BC₃²²⁺ as an irregular cluster: a lower bound from the local energy, built term by term

An electron moves around these fixed nuclei, with positions (x, y, z) in bohr:
  1: charge 5 at (−0.03, −0.2, −0.22)
  2: charge 6 at (−0.61, 0, 0.07)
  3: charge 6 at (0.4, −0.19, 0.13)
  4: charge 6 at (0.24, 0.3, −0.06)
E is the ground-state energy. In atomic units, without the constant repulsion between the nuclei, H = −∇²/2 + V, where V is the sum over the nuclei of −(charge)/(distance from the nucleus). Write Δ for ∇².
A variational calculation with many Gaussians gives E ≈ −48.28 (computed). The task is to prove a lower bound without a basis set.

Terms that are alike share a coefficient, and are written as sums:
  Σ is over all the nuclei
  Σ_A is over nucleus 1
  Σ_B is over nucleus 2
  Σ_C is over nucleus 3
  Σ_D is over nucleus 4
  Σ_K is over the pair (1, 3), 0.55 apart
  Σ_L is over the pair (3, 4), 0.55 apart
  Σ_M is over the pair (1, 4), 0.59 apart
  Σ_N is over the pair (1, 2), 0.68 apart
  Σ_O is over the pair (2, 4), 0.91 apart
  Σ_T is over the triple (1, 3, 4)
Inside a sum, a, b and d are the electron's distances from the first, second and third nucleus. So |∇a| = 1 and Δa = 2/a, and c = ∇a·∇b is the cosine of the angle between the directions to the two nuclei. Also r² = x² + y² + z².

The local energy of φ = exp(−S) is
  W = Hφ/φ = V + ΔS/2 − |∇S|²/2.
For any state ψ, integration by parts gives ⟨ψ|H − W|ψ⟩ = ∫|∇ψ − ψ∇φ/φ|²/2 ≥ 0, so E ≥ inf W (Barta's inequality). Here S must be finite inside the region. It may have cusps, but no kink across a surface, which would add a delta function to W. W is concave in the coefficients of S, so optimizing them is a convex problem with one constraint for each configuration, and only a few constraints are active. Adding a multiple of f to S changes W at the rate Δf/2 − ∇S·∇f. It can raise the best bound by at most its coefficient times the sum of these rates, weighted by the active constraints' Lagrange multipliers. Limits are for ε → 0⁺. Where W diverges, the constraint is that its leading coefficient is not negative, and the rates are those of that coefficient. The rates use the printed coefficients. Multipliers and optimized values are only computed. The multipliers add up to 1, apart from those where W diverges, and negligible ones are left out. “Proved” means that W ≥ the bound was verified for all configurations by interval arithmetic on boxes, with 1/r as a coordinate far away, and with each pole bounded through its coefficient. Proved bounds are rounded down, and the gaps and their percentages come from the bounds and E as printed.

Start with S = α Σ_A(a) + β Σ_B(a) + γ Σ_C(a) + δ Σ_D(a), a product of orbitals on all the nuclei. W's poles at the nuclei must not be negative, so α ≥ 5, β ≥ 6, γ ≥ 6 and δ ≥ 6. But far away all the ∇a are parallel, so |∇S|² tends to at least 529, and the best bound is only −529/2. S needs each cusp only near its own nucleus.

Each new term comes from a scan of simple ones, with additive constants sized from the variational calculation. Every candidate in turn is added, with all the coefficients roughly optimized, and one is picked by how close its bound comes to the computed E, with a penalty for a long formula. The other candidates shown are sampled afterwards, favouring those that gain, but leaving out any that beat it or nearly tie. Pairs of the candidates shown are tried too, though some may be skipped. A pair is kept only if it looks clearly better than those tried that include the term picked and have no tiny coefficient. The search also tries dropping a term that it added earlier. These tries are reported only when they are adopted.

Round 1. About 450 candidates are tried for a term ηf, including these:
  f = Σ_L(1/(a + b)), Δf = Σ_L(−2/(a(a + b)²) − 2/(b(a + b)²) + 4(1 + c)/(a + b)³).
  f = x/√(0.02 + r²), Δf = 3r²x/((0.02 + r²)²√(0.02 + r²)) − 5x/((0.02 + r²)√(0.02 + r²)).
  f = ln(Σ(exp(−5a))), for which, with m for the sum, ∇m = Σ((−5 exp(−5a))∇a), Δm = Σ((25 − 10/a) exp(−5a)) and Δf = Δm/m − |∇m|²/m².
  f = Σ_O(ln(a² + b²)), Δf = Σ_O(12/(a² + b²) − 4a²/(a² + b²)² − 4b²/(a² + b²)² − 8abc/(a² + b²)²).
  f = Σ_O(b/(1 + a)), Δf = Σ_O(2/(b(1 + a)) − 2b/(a(1 + a)²) − 2c/(1 + a)² + 2b/(1 + a)³).
  f = y/√(0.2 + r²), Δf = 3r²y/((0.2 + r²)²√(0.2 + r²)) − 5y/((0.2 + r²)√(0.2 + r²)).
  f = Σ_M((a − b)⁴), Δf = Σ_M(8(a − b)³/a − 8(a − b)³/b + 24(1 − c)(a − b)²).
With all the coefficients optimized again:
  f | best η | bound
  Σ_L(1/(a + b)) | −0.38 | −213.7
  x/√(0.02 + r²) | no gain (meaning under about 1% of what is left to gain)
  ln(Σ(exp(−5a))) | −1.2 | −50.6
  Σ_O(ln(a² + b²)) | no gain
  Σ_O(b/(1 + a)) | −15 | −151.6
  y/√(0.2 + r²) | no gain
  Σ_M((a − b)⁴) | −7.6 | −110.5
Keep ln(Σ(exp(−5a))), so that S = α Σ_A(a) + β Σ_B(a) + γ Σ_C(a) + δ Σ_D(a) + η ln(Σ(exp(−5a))).
With η = −1.2, δ = 0.8, γ = 0.87, β = 0.34 and α = 0.2, E ≥ −50.8 is proved, which leaves a gap of 2.5 to the computed E.
At the optimum, the active constraints are:
  (1) (0.08, 0.01, 0.05), 0.35 from nucleus 4: multiplier 0.46
  (2) (0.44, −0.29, 0.13), 0.11 from nucleus 3: multiplier 0.21
  (3) (0.29, −0.02, −0.19), 0.35 from nucleus 4: multiplier 0.18
  (4) (0.24, 0.38, −0.11), 0.094 from nucleus 4: multiplier 0.15

Round 2. About 440 candidates are tried for a term ζf, including these:
  f = Σ_M(ln(a² + b²)), Δf = Σ_M(12/(a² + b²) − 4a²/(a² + b²)² − 4b²/(a² + b²)² − 8abc/(a² + b²)²).
  f = ln(Σ_A(exp(−8a)) + 5 Σ_B(exp(−8a)) + Σ_C(exp(−8a)) + Σ_D(exp(−8a))).
  f = x²/(0.2 + r²)², Δf = 2/(0.2 + r²)² − 28x²/(0.2 + r²)³ + 24r²x²/(0.2 + r²)⁴.
  f = Σ_K(ab/(a + b)), Δf = Σ_K(2a/(b(a + b)) + 2b/(a(a + b)) + 2c/(a + b) − 2a(2 + c)/(a + b)² − 2b(2 + c)/(a + b)² + 4ab(1 + c)/(a + b)³).
  f = Σ_N(a/(a + b)), Δf = Σ_N(2/(a(a + b)) − 2(2 + c)/(a + b)² − 2a/(b(a + b)²) + 4a(1 + c)/(a + b)³).
  f = ln(Σ_A(exp(−8a)) + Σ_B(exp(−8a)) + Σ_C(exp(−8a)) + 0.7 Σ_D(exp(−8a))).
With all the coefficients optimized again:
  f | rates at (1), (2), (3), (4) | weighted sum | best ζ | bound
  Σ_M(ln(a² + b²)) | 12.5, −15.3, 9.71, −12.0 | 2.5 | 0.033 | −50.60
  ln(Σ_A(exp(−8a)) + 5 Σ_B(exp(−8a)) + Σ_C(exp(−8a)) + Σ_D(exp(−8a))) | 15, −11, 18, −21 | 4.7 | 0.16 | −50.09
  x²/(0.2 + r²)² | 21, 3.7, −13, 8.7 | 9.4 | 0.014 | −50.58
  Σ_K(ab/(a + b)) | 0.017, 0.22, −0.20, −2.6 | −0.37 | −0.23 | −50.60
  Σ_N(a/(a + b)) | −0.39, −0.27, 0.75, −0.97 | −0.25 | −0.37 | −50.59
  ln(Σ_A(exp(−8a)) + Σ_B(exp(−8a)) + Σ_C(exp(−8a)) + 0.7 Σ_D(exp(−8a))) | 14, −11, 17, −20 | 4.2 | 0.16 | −50.18
Keep ln(Σ_A(exp(−8a)) + 5 Σ_B(exp(−8a)) + Σ_C(exp(−8a)) + Σ_D(exp(−8a))), so that S = α Σ_A(a) + β Σ_B(a) + γ Σ_C(a) + δ Σ_D(a) + η ln(Σ(exp(−5a))) + ζ ln(Σ_A(exp(−8a)) + 5 Σ_B(exp(−8a)) + Σ_C(exp(−8a)) + Σ_D(exp(−8a))).
With ζ = 0.16, η = −1.53, δ = 0.6, γ = 0.66, β = 0.26 and α = 0.16, E ≥ −50.13 is proved, which leaves a gap of 1.9.
At the optimum, the active constraints are:
  (1) (0.259, 0.167, −0.216), 0.21 from nucleus 4: multiplier 0.33
  (2) (0.08, 0.01, 0.07), 0.36 from nucleus 4: multiplier 0.26
  (3) (0.45, −0.27, 0.12), 0.095 from nucleus 3: multiplier 0.17
  (4) (−0.13, 0.02, 0.1), 0.40 from nucleus 1: multiplier 0.14
  (5) (0.25, 0.37, −0.11), 0.087 from nucleus 4: multiplier 0.1

Round 3. About 440 candidates are tried for a term κf, including these:
  f = Σ_A(1/(0.05 + a²)), Δf = Σ_A(8a²/(0.05 + a²)³ − 6/(0.05 + a²)²).
  f = ln(0.03 Σ_A(exp(−6a)) + Σ_B(exp(−6a)) + Σ_C(exp(−6a)) + Σ_D(exp(−6a))).
  f = ln(0.1 Σ_A(exp(−6a)) + Σ_B(exp(−6a)) + Σ_C(exp(−6a)) + Σ_D(exp(−6a))).
  f = Σ_L(ln(a + b)), Δf = Σ_L(2/(a(a + b)) + 2/(b(a + b)) − 2(1 + c)/(a + b)²).
With all the coefficients optimized again:
  f | rates at (1), (2), (3), (4), (5) | weighted sum | best κ | bound
  Σ_A(1/(0.05 + a²)) | 5.7, 25, 35, 63, 35 | 27 | 0.014 | −49.79
  ln(0.03 Σ_A(exp(−6a)) + Σ_B(exp(−6a)) + Σ_C(exp(−6a)) + Σ_D(exp(−6a))) | 1.1, 4.7, −16, 8.9, −21 | −2.0 | −0.11 | −49.89
  ln(0.1 Σ_A(exp(−6a)) + Σ_B(exp(−6a)) + Σ_C(exp(−6a)) + Σ_D(exp(−6a))) | 1.4, 5.1, −16, 9.4, −21 | −1.7 | −0.16 | −49.87
  Σ_L(ln(a + b)) | −1.5, 1.4, −6.9, −2.5, −5.9 | −2.2 | −0.20 | −49.70
Keep Σ_L(ln(a + b)), so that S = α Σ_A(a) + β Σ_B(a) + γ Σ_C(a) + δ Σ_D(a) + η ln(Σ(exp(−5a))) + ζ ln(Σ_A(exp(−8a)) + 5 Σ_B(exp(−8a)) + Σ_C(exp(−8a)) + Σ_D(exp(−8a))) + κ Σ_L(ln(a + b)).
With κ = −0.2, ζ = 0.15, η = −1.5, δ = 0.9, γ = 0.97, β = 0.3 and α = 0.17, E ≥ −49.73 is proved, which leaves a gap of 1.5.
At the optimum, the active constraints are:
  (1) (0.22, 0.07, −0.06), 0.23 from nucleus 4: multiplier 0.39
  (2) (0.451, −0.3, 0.112), 0.12 from nucleus 3: multiplier 0.21
  (3) (−0.12, 0.02, 0.12), 0.41 from nucleus 1: multiplier 0.2
  (4) (0.256, 0.364, −0.103), 0.079 from nucleus 4: multiplier 0.1
  (5) (−0.15, −0.31, −0.34), 0.20 from nucleus 1: multiplier 0.1

Round 4. About 430 candidates are tried for a term νf, including these:
  f = Σ_N(a/(1 + b)), Δf = Σ_N(2/(a(1 + b)) − 2a/(b(1 + b)²) − 2c/(1 + b)² + 2a/(1 + b)³).
  f = ln(0.5 Σ_A(exp(−5a)) + Σ_B(exp(−5a)) + Σ_C(exp(−5a)) + Σ_D(exp(−5a))).
  f = Σ_B(1/(0.2 + a²)), Δf = Σ_B(8a²/(0.2 + a²)³ − 6/(0.2 + a²)²).
  f = ln(1.5 Σ_A(exp(−6a)) + Σ_B(exp(−6a)) + Σ_C(exp(−6a)) + Σ_D(exp(−6a))).
  f = Σ_M(a/(0.1 + b)), Δf = Σ_M(2/(a(0.1 + b)) − 2a/(b(0.1 + b)²) − 2c/(0.1 + b)² + 2a/(0.1 + b)³).
  f = Σ_O(1/(a² + b²)), Δf = Σ_O(−12/(a² + b²)² + 8a²/(a² + b²)³ + 8b²/(a² + b²)³ + 16abc/(a² + b²)³).
With all the coefficients optimized again:
  f | rates at (1), (2), (3), (4), (5) | weighted sum | best ν | bound
  Σ_N(a/(1 + b)) | 1.55, −0.658, −1.39, −1.65, −1.57 | −0.13 | −0.76 | −49.67
  ln(0.5 Σ_A(exp(−5a)) + Σ_B(exp(−5a)) + Σ_C(exp(−5a)) + Σ_D(exp(−5a))) | −5.0, 0.031, 7.8, −20, 17 | −0.68 | −0.49 | −49.55
  Σ_B(1/(0.2 + a²)) | 0.20, 6.1, −16, 7.3, 5.6 | −0.55 | no gain
  ln(1.5 Σ_A(exp(−6a)) + Σ_B(exp(−6a)) + Σ_C(exp(−6a)) + Σ_D(exp(−6a))) | −2.26, 0.357, 12.2, −24.7, 17.5 | 0.91 | 0.34 | −49.47
  Σ_M(a/(0.1 + b)) | 15, 3.0, 0.46, −35, −2.4 | 2.8 | no gain
  Σ_O(1/(a² + b²)) | −3.2, 7.8, −20, 9.8, 11 | −1.5 | no gain
Keep ln(1.5 Σ_A(exp(−6a)) + Σ_B(exp(−6a)) + Σ_C(exp(−6a)) + Σ_D(exp(−6a))), so that S = α Σ_A(a) + β Σ_B(a) + γ Σ_C(a) + δ Σ_D(a) + η ln(Σ(exp(−5a))) + ζ ln(Σ_A(exp(−8a)) + 5 Σ_B(exp(−8a)) + Σ_C(exp(−8a)) + Σ_D(exp(−8a))) + κ Σ_L(ln(a + b)) + ν ln(1.5 Σ_A(exp(−6a)) + Σ_B(exp(−6a)) + Σ_C(exp(−6a)) + Σ_D(exp(−6a))).
With ν = 0.3, κ = −0.2, ζ = 0.16, η = −1.92, δ = 0.8, γ = 0.84, β = 0.27 and α = 0.18, E ≥ −49.5 is proved, which leaves a gap of 1.2.
At the optimum, the active constraints are:
  (1) (0.01, −0.05, 0.03), 0.29 from nucleus 1: multiplier 0.29
  (2) (0.286, 0.156, −0.114), 0.16 from nucleus 4: multiplier 0.28
  (3) (−0.13, −0.32, −0.35), 0.20 from nucleus 1: multiplier 0.16
  (4) (0.47, −0.26, 0.12), 0.099 from nucleus 3: multiplier 0.11
  (5) (0.278, 0.358, −0.106), 0.083 from nucleus 4: multiplier 0.09
  (6) (−0.12, −0.01, 0.12), 0.40 from nucleus 1: multiplier 0.07

Round 5. About 420 candidates are tried for a term τf, including these:
  f = ln(0.03 Σ_A(exp(−5a)) + Σ_B(exp(−5a)) + Σ_C(exp(−5a)) + Σ_D(exp(−5a))).
  f = Σ_N(b/(0.2 + a)), Δf = Σ_N(2/(b(0.2 + a)) − 2b/(a(0.2 + a)²) − 2c/(0.2 + a)² + 2b/(0.2 + a)³).
  f = Σ_A(√(0.2 + a²)), Δf = Σ_A(3/√(0.2 + a²) − a²/((0.2 + a²)√(0.2 + a²))).
  f = Σ_O((a − b)²), Δf = Σ_O(12 − 4a/b − 4b/a − 4c).
With all the coefficients optimized again:
  f | rates at (1), (2), (3), (4), (5), (6) | weighted sum | best τ | bound
  ln(0.03 Σ_A(exp(−5a)) + Σ_B(exp(−5a)) + Σ_C(exp(−5a)) + Σ_D(exp(−5a))) | 2.76, −8.61, 24.3, −9.33, −18.5, 6.09 | 0.013 | no gain
  Σ_N(b/(0.2 + a)) | 8.8, −5.3, 18, −0.34, 0.94, 11 | 4.8 | 0.041 | −49.30
  Σ_A(√(0.2 + a²)) | 1.5, 2.3, −0.28, −2.5, −3.3, −0.15 | 0.45 | 0.75 | −49.29
  Σ_O((a − b)²) | 4.1, −4.7, 0.89, 0.33, −16, 3.2 | −1.2 | −0.025 | −49.45
Keep Σ_A(√(0.2 + a²)), so that S = α Σ_A(a) + β Σ_B(a) + γ Σ_C(a) + δ Σ_D(a) + η ln(Σ(exp(−5a))) + ζ ln(Σ_A(exp(−8a)) + 5 Σ_B(exp(−8a)) + Σ_C(exp(−8a)) + Σ_D(exp(−8a))) + κ Σ_L(ln(a + b)) + ν ln(1.5 Σ_A(exp(−6a)) + Σ_B(exp(−6a)) + Σ_C(exp(−6a)) + Σ_D(exp(−6a))) + τ Σ_A(√(0.2 + a²)).
With τ = 0.8, ν = 0.3, κ = −0.26, ζ = 0.17, η = −1.94, δ = 0.9, γ = 0.9, β = 0.22 and α = −0.4, E ≥ −49.35 is proved, which leaves a gap of 1.1.

So far, S = −0.4 Σ_A(a) + 0.22 Σ_B(a) + 0.9 Σ_C(a) + 0.9 Σ_D(a) − 1.94 ln(Σ(exp(−5a))) + 0.17 ln(Σ_A(exp(−8a)) + 5 Σ_B(exp(−8a)) + Σ_C(exp(−8a)) + Σ_D(exp(−8a))) − 0.26 Σ_L(ln(a + b)) + 0.3 ln(1.5 Σ_A(exp(−6a)) + Σ_B(exp(−6a)) + Σ_C(exp(−6a)) + Σ_D(exp(−6a))) + 0.8 Σ_A(√(0.2 + a²))
gives E ≥ −49.35. The gap is 2.2% of the binding energy, −E.

The search went further. Those steps are left out, as each gained little or was not proved, but they did lead to a better bound. The best one proved is E ≥ −49.21, which leaves a gap of 0.93, and comes from
  S = −0.51 Σ_A(a) + 0.25 Σ_B(a) + 0.79 Σ_C(a) + 0.77 Σ_D(a) − 1.93 ln(Σ(exp(−5a))) + 0.15 ln(Σ_A(exp(−8a)) + 5 Σ_B(exp(−8a)) + Σ_C(exp(−8a)) + Σ_D(exp(−8a))) − 0.26 Σ_L(ln(a + b)) + 0.3 ln(1.5 Σ_A(exp(−6a)) + Σ_B(exp(−6a)) + Σ_C(exp(−6a)) + Σ_D(exp(−6a))) + 0.8 Σ_A(√(0.2 + a²)) + 0.06 Σ_T(ln(a² + b² + d²)).